A sum of squares for spinless fermions on the complete graph of five sites

The c are fermion operators, and n = c†c. There are N particles. Enclose the lowest eigenvalue E₀ of
  (a) H = n₁n₂ + n₁n₃ + n₁n₄ + n₁n₅ + n₂n₃ + n₂n₄ + n₂n₅ + n₃n₄ + n₃n₅ + n₄n₅ + (2c†₁c₂ + 2c†₁c₃ + 2c†₁c₄ + 2c†₁c₅ + 2c†₂c₃ + 2c†₂c₄ + 2c†₂c₅ + 2c†₃c₄ + 2c†₃c₅ + 2c†₄c₅ + h.c.); N = 2
  (b) H = 3n₁n₂ + 3n₁n₃ + 3n₁n₄ + 3n₁n₅ + 3n₂n₃ + 3n₂n₄ + 3n₂n₅ + 3n₃n₄ + 3n₃n₅ + 3n₄n₅ + (2c†₁c₂ + 2c†₁c₃ + 2c†₁c₄ + 2c†₁c₅ + 2c†₂c₃ + 2c†₂c₄ + 2c†₂c₅ + 2c†₃c₄ + 2c†₃c₅ + 2c†₄c₅ + h.c.); N = 3

(a) The aim is to write the energy as a constant plus squares A†A, whose means cannot be negative. H is unchanged by complex conjugation and the site permutations (1 2 3 4 5) and (1 2). Average the ground state over the group that these generate, and write ≃ between operators that then have equal means. Then H ≃ 40c†₁c₂ + 10n₁n₂. Take
  A₁ = n₁c₂ + n₁c₃ + n₁c₄ + n₁c₅
    A₁†A₁ = n₁n₂ + n₁n₃ + n₁n₄ + n₁n₅ + (n₁c†₂c₃ + n₁c†₂c₄ + n₁c†₂c₅ + n₁c†₃c₄ + n₁c†₃c₅ + n₁c†₄c₅ + h.c.) ≃ 4n₁n₂ + 12n₁c†₂c₃
  A₂ = 2c†₁ − n₂c†₁ − n₃c†₁ − n₄c†₁ − n₅c†₁
    A₂†A₂ = 4 − 4n₁ − 3n₂ − 3n₃ − 3n₄ − 3n₅ + 3n₁n₂ + 3n₁n₃ + 3n₁n₄ + 3n₁n₅ + 2n₂n₃ + 2n₂n₄ + 2n₂n₅ + 2n₃n₄ + 2n₃n₅ + 2n₄n₅ − 2n₁n₂n₃ − 2n₁n₂n₄ − 2n₁n₂n₅ − 2n₁n₃n₄ − 2n₁n₃n₅ − 2n₁n₄n₅ ≃ 4 − 16n₁ + 24n₁n₂ − 12n₁n₂n₃
  A₃ = n₃ + c†₃c₁ + c†₃c₂ + c†₃c₄ + c†₃c₅ (a G condition, as squares of one-body operators are called)
    A₃†A₃ = n₁ + n₂ + n₃ + n₄ + n₅ − n₁n₃ − n₂n₃ − n₃n₄ − n₃n₅ + (c†₁c₂ + c†₁c₃ + c†₁c₄ + c†₁c₅ + c†₂c₃ + c†₂c₄ + c†₂c₅ + c†₃c₄ + c†₃c₅ + c†₄c₅ − n₃c†₁c₂ − n₃c†₁c₄ − n₃c†₁c₅ − n₃c†₂c₄ − n₃c†₂c₅ − n₃c†₄c₅ + h.c.) ≃ 5n₁ + 20c†₁c₂ − 4n₁n₂ − 12n₁c†₂c₃
  (Σn − 2) ≃ −2 + 5n₁, whose mean is 0
Let W = 24A₁†A₁ + 5A₂†A₂ + 24A₃†A₃ − 8(Σn − 2), and compare it with the energy term by term:
operator | coefficient in W | in 12H
c†₁c₂ | 24·20 = 480 | 480
n₁n₂ | 24·4 + 5·24 + 24·(−4) = 120 | 120
n₁c†₂c₃ | 24·12 + 24·(−12) = 0 | 0
n₁ | 5·(−16) + 24·5 − 8·5 = 0 | 0
n₁n₂n₃ | 5·(−12) = −60 | 0
1 | 5·4 − 8·(−2) = 36 | 0
So 12H ≃ W − 36 + 60n₁n₂n₃. As ⟨W⟩ ≥ 0 and products of n's have means in [0, 1] and the other terms in [−½, ½], E₀ ≥ −3.

For an upper bound, take the state (unnormalized; a ket lists its sites' occupations, and its own creation operators stand in the order of those sites):
  |11000⟩ − |10100⟩ + |01100⟩ on sites 1, 2, 3, 4 and 5, with ⟨c†₁c₂⟩ = ⟨c†₁c₃⟩ = ⟨c†₂c₃⟩ = −1/3, ⟨c†₁c₄⟩ = ⟨c†₁c₅⟩ = ⟨c†₂c₄⟩ = ⟨c†₂c₅⟩ = ⟨c†₃c₄⟩ = ⟨c†₃c₅⟩ = ⟨c†₄c₅⟩ = ⟨n₁n₄⟩ = ⟨n₁n₅⟩ = ⟨n₂n₄⟩ = ⟨n₂n₅⟩ = ⟨n₃n₄⟩ = ⟨n₃n₅⟩ = ⟨n₄n₅⟩ = 0, ⟨n₁n₂⟩ = ⟨n₁n₃⟩ = ⟨n₂n₃⟩ = 1/3
This gives 12·(−1/3) = −4 from the hopping and 3·(1/3) = 1 from the interaction. So ⟨H⟩ = −3. The bounds meet, so E₀ = −3.

(b) Average as before. Then H ≃ 40c†₁c₂ + 30n₁n₂. Take
  A₁ = c₁ + c₂ + c₃ + c₄ + c₅
    A₁†A₁ = n₁ + n₂ + n₃ + n₄ + n₅ + (c†₁c₂ + c†₁c₃ + c†₁c₄ + c†₁c₅ + c†₂c₃ + c†₂c₄ + c†₂c₅ + c†₃c₄ + c†₃c₅ + c†₄c₅ + h.c.) ≃ 5n₁ + 20c†₁c₂
  A₂ = 10c†₅ − 4n₁c†₅ − 3n₂c†₅ − 3n₃c†₅ − 3n₄c†₅
    A₂†A₂ = 100 − 64n₁ − 51n₂ − 51n₃ − 51n₄ − 100n₅ + 24n₁n₂ + 24n₁n₃ + 24n₁n₄ + 64n₁n₅ + 18n₂n₃ + 18n₂n₄ + 51n₂n₅ + 18n₃n₄ + 51n₃n₅ + 51n₄n₅ − 24n₁n₂n₅ − 24n₁n₃n₅ − 24n₁n₄n₅ − 18n₂n₃n₅ − 18n₂n₄n₅ − 18n₃n₄n₅ ≃ 100 − 317n₁ + 343n₁n₂ − 126n₁n₂n₃
  A₃ = 2n₁ + 2n₃ − 2n₄ − 2n₅ − n₁n₂ − 2n₁n₃ − n₂n₃ + n₂n₄ + n₂n₅ + 2n₄n₅
    A₃² = 4n₁ + 4n₃ + 4n₄ + 4n₅ − 3n₁n₂ − 4n₁n₃ − 8n₁n₄ − 8n₁n₅ − 3n₂n₃ − 3n₂n₄ − 3n₂n₅ − 8n₃n₄ − 8n₃n₅ − 4n₄n₅ + 2n₁n₂n₃ + 6n₁n₂n₄ + 6n₁n₂n₅ + 8n₁n₃n₄ + 8n₁n₃n₅ + 8n₁n₄n₅ + 6n₂n₃n₄ + 6n₂n₃n₅ + 2n₂n₄n₅ + 8n₃n₄n₅ − 4n₁n₂n₃n₄ − 4n₁n₂n₃n₅ − 4n₁n₂n₄n₅ − 8n₁n₃n₄n₅ − 4n₂n₃n₄n₅ ≃ 16n₁ − 52n₁n₂ + 60n₁n₂n₃ − 24n₁n₂n₃n₄
  (Σn − 3) ≃ −3 + 5n₁, whose mean is 0
Let W = 16A₁†A₁ + A₂†A₂ + 2A₃² + 41(Σn − 3):
operator | in W | in 8H
c†₁c₂ | 16·20 = 320 | 320
n₁n₂ | 343 + 2·(−52) = 239 | 240
n₁ | 16·5 − 317 + 2·16 + 41·5 = 0 | 0
n₁n₂n₃ | −126 + 2·60 = −6 | 0
n₁n₂n₃n₄ | 2·(−24) = −48 | 0
1 | 100 + 41·(−3) = −23 | 0
So 8H ≃ W + 23 + n₁n₂ + 6n₁n₂n₃ + 48n₁n₂n₃n₄. Thus E₀ ≥ 23/8 = 2.875.

For an upper bound, take the state:
  |11100⟩ − |11010⟩ + |10110⟩ − |01110⟩ on sites 1, 2, 3, 4 and 5, with ⟨c†₁c₂⟩ = ⟨c†₁c₃⟩ = ⟨c†₁c₄⟩ = ⟨c†₂c₃⟩ = ⟨c†₂c₄⟩ = ⟨c†₃c₄⟩ = −1/4, ⟨c†₁c₅⟩ = ⟨c†₂c₅⟩ = ⟨c†₃c₅⟩ = ⟨c†₄c₅⟩ = ⟨n₁n₅⟩ = ⟨n₂n₅⟩ = ⟨n₃n₅⟩ = ⟨n₄n₅⟩ = 0, ⟨n₁n₂⟩ = ⟨n₁n₃⟩ = ⟨n₁n₄⟩ = ⟨n₂n₃⟩ = ⟨n₂n₄⟩ = ⟨n₃n₄⟩ = 1/2
This gives 24·(−1/4) = −6 from the hopping and 18·(1/2) = 9 from the interaction. So ⟨H⟩ = 3.

Hence 2.875 ≤ E₀ ≤ 3, a gap of 2.1% of the energy that the trial state gains by hopping (6). Numerically (uncertified) E₀ ≈ 3.0000, so the lower bound has all of the slack. Of the unrounded lower bound's slack in the ground state, in shares rounded to add up, the squares in turn hold 0%, 10%, 0%, and the leftover terms 90%.